Mean-field theory and entanglement in the Ising model in a tilted field on a triangle with a tail

Each site has a spin ½ with Pauli matrices X, Y, Z, and a string is a product of these. Is the lowest energy of a product of single-site states also a lower bound on the lowest eigenvalue E₀?
  H = 2Z₁Z₂ − 2Z₁Z₃ + 2Z₂Z₃ + 2Z₃Z₄ − 5X₁ − 3X₂ − 4X₃ − 4X₄ − Z₁ − Z₂ − Z₃ − Z₄

Bounds are rounded outwards (lower ones down, upper ones up). Percentages come from the rounded numbers as printed.

Such a product, with Bloch vectors (xᵢ, yᵢ, zᵢ), has the energy E = 2z₁z₂ − 2z₁z₃ + 2z₂z₃ + 2z₃z₄ − 5x₁ − 3x₂ − 4x₃ − 4x₄ − z₁ − z₂ − z₃ − z₄. Each vector has length at most 1, so with one Lagrange multiplier for each site,
  L = 6(x₁² + z₁²) + 4(x₂² + z₂²) + 5(x₃² + z₃²) + 5(x₄² + z₄²) ≤ 20,
and completing the squares gives
  2E + L + 5641/420 = (1/4)(4x₂ − 3)² + (1/5)(5x₃ − 4)² + (1/5)(5x₄ − 4)² + (1/6)(6x₁ − 5)² + (1/5)(2z₃ + 5z₄ − 1)² + (1/4)(2z₁ + 4z₂ + 2z₃ − 1)² + (1/20)(10z₁ − 6z₃ − 1)² + (1/35)(7z₃ − 2)².
So every product of single-site states, and every mixture of them, has E ≥ −(20 + 5641/420)/2 ≥ −16.7155.

Now allow entanglement, and take these blocks side by side (unnormalized, with Z = 1 on ↑):
  4|↑↑↑⟩ + 4|↑↑↓⟩ + 6|↑↓↑⟩ + 3|↑↓↓⟩ + 3|↓↑↑⟩ + 5|↓↑↓⟩ + 3|↓↓↑⟩ + 2|↓↓↓⟩ on sites 1, 2 and 3, with ⟨X₁⟩ = 28/31, ⟨Z₁⟩ = 15/62, ⟨X₂⟩ = ⟨X₃⟩ = 55/62, ⟨Z₂⟩ = 2/31, ⟨Z₃⟩ = 4/31, ⟨Z₁Z₂⟩ = −17/62, ⟨Z₁Z₃⟩ = 19/62, ⟨Z₂Z₃⟩ = −12/31
  5|↑⟩ + 4|↓⟩ on site 4, with ⟨X₄⟩ = 40/41, ⟨Z₄⟩ = 9/41
A term's mean is the product of its parts' means in the blocks. This gives ⟨H⟩ = 2·(−17/62) − 2·(19/62) + 2·(−12/31) + 2·(4/31)·(9/41) − 5·(28/31) − 3·(55/62) − 4·(55/62) − 4·(40/41) − 15/62 − 2/31 − 4/31 − 9/41 ≤ −17.1620. That is 2.7% deeper than the bound on products. So mean-field theory gives no lower bound, and every ground state is entangled.

On any set of mutually anticommuting strings P, Σ⟨P⟩² ≤ 1, because the operator Σ⟨P⟩P has the mean Σ⟨P⟩² and squares to that same number. These inequalities can be added with weights. The weighted sets
  1 × {X₁, Z₁}
  1 × {X₂, Z₂}
  2 × {Z₁Z₂, X₁}
  1 × {X₃, Z₃}
  1 × {Z₁Z₃, X₁}
  1 × {Z₁Z₃, X₃}
  1 × {Z₂Z₃, X₂}
  1 × {Z₂Z₃, X₃}
  1 × {X₄, Z₄}
  2 × {Z₃Z₄, X₄}
add up to 2⟨Z₁Z₂⟩² + 2⟨Z₁Z₃⟩² + 2⟨Z₂Z₃⟩² + 2⟨Z₃Z₄⟩² + 4⟨X₁⟩² + 2⟨X₂⟩² + 3⟨X₃⟩² + 3⟨X₄⟩² + ⟨Z₁⟩² + ⟨Z₂⟩² + ⟨Z₃⟩² + ⟨Z₄⟩² ≤ 12. By Cauchy–Schwarz, with each squared coupling divided by its coefficient in that sum,
  ⟨H⟩² ≤ 12·(4/2 + 4/2 + 4/2 + 4/2 + 25/4 + 9/2 + 16/3 + 16/3 + 1 + 1 + 1 + 1) = 401,
so all states have ⟨H⟩ ≥ −√401 ≥ −20.0250.

Hence −20.0250 ≤ E₀ ≤ −17.1620, a gap of 17% of the trial energy's depth below the spectrum's mean (at 0). Numerically (uncertified) E₀ ≈ −17.4659, so the lower bound has 89% of the slack.